Bounds from concavity in the Kondo–Hubbard model on the triangular necklace at n = 13/9

Spin-½ electrons move on an infinite one-dimensional lattice with sites A, B and C in each cell. Each site i also has a localized spin ½, labelled i′. Each cell's bonds, with the far end's cell offset in brackets, are of three types:
  α (in triangles): A–B, A–C, with t = 1
  β (in triangles): B–C, with t = 1
  γ (backbone): A–A(1), with t = 0.25
Coordination numbers are 4 for A, and 2 for B and C.

  H = −Σ_bonds t T_ij + Σ_sites [U d_i + J_K S_i·S_i′],

with T_ij = Σ_σ (c†_iσ c_jσ + h.c.), n_i = n_i↑ + n_i↓, d_i = n_i↑ n_i↓ and S_i the spin at i. Here U = 2 and J_K = 0.5. There are n = 13/9 electrons per site, or 13/3 per cell, and e is the ground-state energy per site. What do energy bounds at other values of J_K prove about w = ⟨∂H/∂J_K⟩ per site, in any ground state at J_K = 0.5?

Bounds on e and w are rounded outwards (lower ones down, upper ones up). Gaps come from the printed numbers.

Here w = (1/3)⟨S_i·S_i′ on A⟩ + (2/3)⟨S_i·S_i′ on B and C⟩, averaged over equivalent terms. The ground state at J_K = 0.5 is a trial state at any other J_K, so e(J_K) ≤ e(0.5) + (J_K − 0.5)w. A lower bound at a larger J_K therefore limits w from below, and one at a smaller J_K from above.

Lower bounds come from Anderson's argument. In a symmetry-averaged state equivalent terms have equal means, so one cell of H − μ Σ n_i has the same mean as any cluster operator h with the same total coefficient for each type of term. That mean is at least the lowest level of h over all particle numbers, or the sum of these if several clusters share h. The equivalent sites are B ~ C. The coefficients are optimized on the sites A0 B0 C0 (I) and A0 B0 A1 (II), and then on A0 A1 B1 C1 A2, there with T_ij and S_i·S_j allowed on further pairs, in 1 s a point. Sites are named by position, so B1 is site B of cell 1. Upper bounds are from matrix-product states of bond dimension up to 56. The gap between the two is given relative to the energy that the upper bound gains over uncorrelated sites, filled at random so as to minimize just the on-site terms.

At J_K = 0.5, with sites numbered from 1 as listed, the coefficients on three sites, at μ = 3.2, round to
  h on I = −1.9(T_12 + T_13)/2 − T_23 + 0.28 S_1·S_1′ + 0.95(S_2·S_2′ + S_3·S_3′)/2 + 0.63 d_1 + 3.17(d_2 + d_3)/2 − 1.63 n_1 − 5.51(n_2 + n_3)/2.
  h on II = −0.1 T_12 − 0.25 T_13 + 0.13 S_1·S_1′ + 0.09 S_3·S_3′ + 0.05 S_2·S_2′ + 0.88 d_1 + 0.49 d_3 + 0.83 d_2 − 0.99 n_1 − 0.58 n_3 − 0.89 n_2.
With 0, 1, 2, … electrons the lowest levels are about 0.00, −4.62, −8.41, −9.87, −10.643, −10.644, −10.48 on I; 0.00, −1.22, −2.14, −2.82, −2.941, −2.949, −2.72 on II. The proved minima give e ≥ [−10.6436 − 2.9495 + 3.2 × 13/3]/3 ≥ 0.0911. A separate certificate, not shown, has less rounded coefficients, and its own minima over all particle numbers give 0.0932.

At J_K = 1, the coefficients on three sites, at μ = 3.44, round to
  h on I = −1.88(T_12 + T_13)/2 − T_23 + 0.61 S_1·S_1′ + 1.94(S_2·S_2′ + S_3·S_3′)/2 + 0.88 d_1 + 3.32(d_2 + d_3)/2 − 2.02 n_1 − 6.14(n_2 + n_3)/2.
  h on II = −0.12 T_12 − 0.25 T_13 + 0.23 S_1·S_1′ + 0.16 S_3·S_3′ + 0.06 S_2·S_2′ + 0.75 d_1 + 0.37 d_3 + 0.68 d_2 − 0.92 n_1 − 0.5 n_3 − 0.74 n_2.
The levels are about 0.00, −5.19, −9.21, −11.34, −12.400, −12.401, −12.12 on I; 0.00, −1.21, −2.00, −2.63, −2.753, −2.759, −2.52 on II. The proved minima give e ≥ [−12.4010 − 2.7588 + 3.44 × 13/3]/3 ≥ −0.0844. A separate certificate with less rounded coefficients gives −0.0831.

The table's other lower bounds, including all those on 5 sites, come from separate certificates that are not shown. Unless stated otherwise, what follows uses the better lower bound in each row.
J_K | lower bound, 3 sites | lower bound, 5 sites | upper bound | uncorrelated sites | gap
0 | 0.2521 | 0.2792 | – | – | –
0.125 | 0.2162 | 0.2517 | – | – | –
0.25 | 0.1766 | 0.2165 | 0.2323 | 0.7847 | 2.9%
0.375 | 0.1355 | 0.1774 | – | – | –
0.5 | 0.0932 | 0.1363 | 0.1525 | 0.6806 | 3.1%
0.75 | 0.0063 | 0.0511 | – | – | –
1 | −0.0831 | −0.0369 | −0.0203 | 0.4722 | 3.4%
1.5 | −0.2672 | −0.2198 | – | – | –
2 | −0.4564 | −0.4098 | – | – | –

The chords from J_K = 0.5 are:
  to 0: w ≤ (0.1525 − 0.2792)/0.5 ≤ −0.253
  to 0.125: w ≤ (0.1525 − 0.2517)/0.375 ≤ −0.264
  to 0.25: w ≤ (0.1525 − 0.2165)/0.25 ≤ −0.256
  to 0.375: w ≤ (0.1525 − 0.1774)/0.125 ≤ −0.199
  to 0.75: w ≥ (0.0511 − 0.1525)/0.25 ≥ −0.406
  to 1: w ≥ (−0.0369 − 0.1525)/0.5 ≥ −0.379
  to 1.5: w ≥ (−0.2198 − 0.1525) ≥ −0.373
  to 2: w ≥ (−0.4098 − 0.1525)/1.5 ≥ −0.375
So −0.373 ≤ w ≤ −0.264, from J_K = 1.5 and 0.125. The trial state has −0.331 (uncertified). With three sites the range is −0.406 to −0.199. The short chord to 0.75 is not the best, and over so small a step the gap 0.0162 amounts to 0.065 in w.

At J_K = 0.25 the best chords go to 1 and 0: w ≥ (−0.0369 − 0.2323)/0.75 ≥ −0.359 and w ≤ (0.2323 − 0.2792)/0.25 ≤ −0.187, against −0.303 in the trial state.
At J_K = 1 the best chords go to 2 and 0.375: w ≥ (−0.4098 + 0.0203) ≥ −0.390 and w ≤ (−0.0203 − 0.1774)/0.625 ≤ −0.316, against −0.365 in the trial state.
These two ranges overlap, so they do not prove that w changes at all. Concavity also fills in the table: e(0.625) is at least the average of 0.1363 and 0.0511, so at least 0.0937, and at most 0.1525 + 0.125 × (−0.264) ≤ 0.1195.